A lower bound worked in full for HNF⁺, (4e, 3o)

The model geometry is Cs, with these bond lengths in Å: N–F 1.22; N–H 1.07. Angle: H–N–F 106°. H is the Coulomb Hamiltonian of 4 electrons in the 3 natural orbitals of a ¹A′ CASSCF/cc-pVDZ solution, with 6 inner orbitals (6 a′) kept full.

Orbitals (Cs labels; main atomic weights):
1 (a′): on N; N 2s 69%, N 2p 19%
2 (a″): π(N–F); F 2p 78%, N 2p 21%
3 (a″): π*(N–F); N 2p 74%, F 2p 19%

With E_pq = Σ_σ a†_pσ a_qσ, and leaving out the constant energy of the nuclei and inner orbitals, H = Σ h_pq E_pq + ½ Σ (pq|rs)(E_pq E_rs − δ_qr E_ps). The integrals below, rounded to whole millihartrees (mEh), define this finite model, whose lower bounds say nothing about the continuum. Those not related to them by permutation symmetry are zero.
h₁₁ = −2886, h₂₂ = −2720, h₃₃ = −2323, h₂₃ = −64
(11|11) = 729, (22|22) = 740, (33|33) = 659, (11|22) = 443, (11|33) = 587, (22|33) = 614
(12|12) = 27, (13|13) = 87, (23|23) = 197
(11|23) = −91, (12|13) = −35, (22|23) = 184, (23|33) = 28

Enclose its lowest singlet energy E by a trial state and a certificate short enough to check.

Energy bounds are rounded outwards (lower ones down, upper ones up), and floors on eigenvalues are rounded down. Gaps come from the printed energies.

The determinant Φ with occupations |220⟩ has E₀ = 2h₁₁ + 2h₂₂ + (11|11) + (22|22) + 4(11|22) − 2(12|12) = −8025. These orthogonal functions have its spin:
E₃₂²Φ/2, with coupling to Φ (23|23) = 197, lies −2h₂₂ + 2h₃₃ − (22|22) + (33|33) − 4(11|22) + 4(11|33) + 2(12|12) − 2(13|13) = 1169 above it
E₃₁²Φ/2, with coupling to Φ (13|13) = 87, lies −2h₁₁ + 2h₃₃ − (11|11) + (33|33) − 4(11|22) + 4(22|33) + 2(12|12) − 2(23|23) = 1400 above it
On Φ and these, H − E₀ has the lower triangle [0; 197, 1169; 87, 27, 1400]. The coefficients 1, −0.16, −0.06 give E ≤ −8025 − 37.9952/1.0292 ≤ −8061.91. Full CI, which is numerically exact, gives E ≤ −8061.931, so the correlation energy E₀ − E is 36.931 mEh.

On 4 electrons, H is a sum over pairs of K = (h + h′)/3 + v, where h and h′ act on the pair's two electrons and v is their repulsion. A singlet has on average 3 singlet and 3 triplet pairs. Each costs at least K's lowest eigenvalue for its spin (the D condition). The normalized pair 11 has 2×(−2886)/3 + 729 = −1195.0, and 12 has (−2886 − 2720)/3 + 443 ± 27. Here are K's blocks, as rounded lower triangles, each with a floor on its eigenvalues that was proved by exact elimination.
Singlet 11, 22, 23, 33: [−1195.0; 27.0, −1073.3; −49.5, 230.0, −870.0; 87.0, 197.0, 9.4, −889.7] ≥ −1292.2
Singlet 12, 13: [−1398.7; −147.3, −1062.3] ≥ −1454.1
Triplet 12, 13: [−1452.7; −77.3, −1236.3] ≥ −1477.5
Triplet 23: −1264.0
So E ≥ −3×1454.1 − 3×1477.5 = −8794.8, a gap of 1984% of the correlation energy.

Holes give the Q condition. The full shell has the Fock elements F₁₁ = −2886 + 729 + 2×443 − 27 + 2×587 − 87 = −211, F₂₂ = −2720 + 740 + 2×443 − 27 + 2×614 − 197 = −90, F₃₃ = −2323 + 659 + 2×587 − 87 + 2×614 − 197 = 454 and F₂₃ = 1, and the energy tr(h + F) = −7776. Its 2 holes have −F for h and the same repulsion, and form one singlet pair.
Singlet 11, 22, 23, 33: [1151.00; 27.00, 920.00; −49.50, 258.80, 447.00; 87.00, 197.00, 38.18, −249.00] ≥ −285.94
Singlet 12, 13: [771.00; −127.00, 431.00] ≥ 388.79
So E ≥ −7776 − 285.94 = −8061.94, which is exact but for rounding, since any state of one pair is allowed.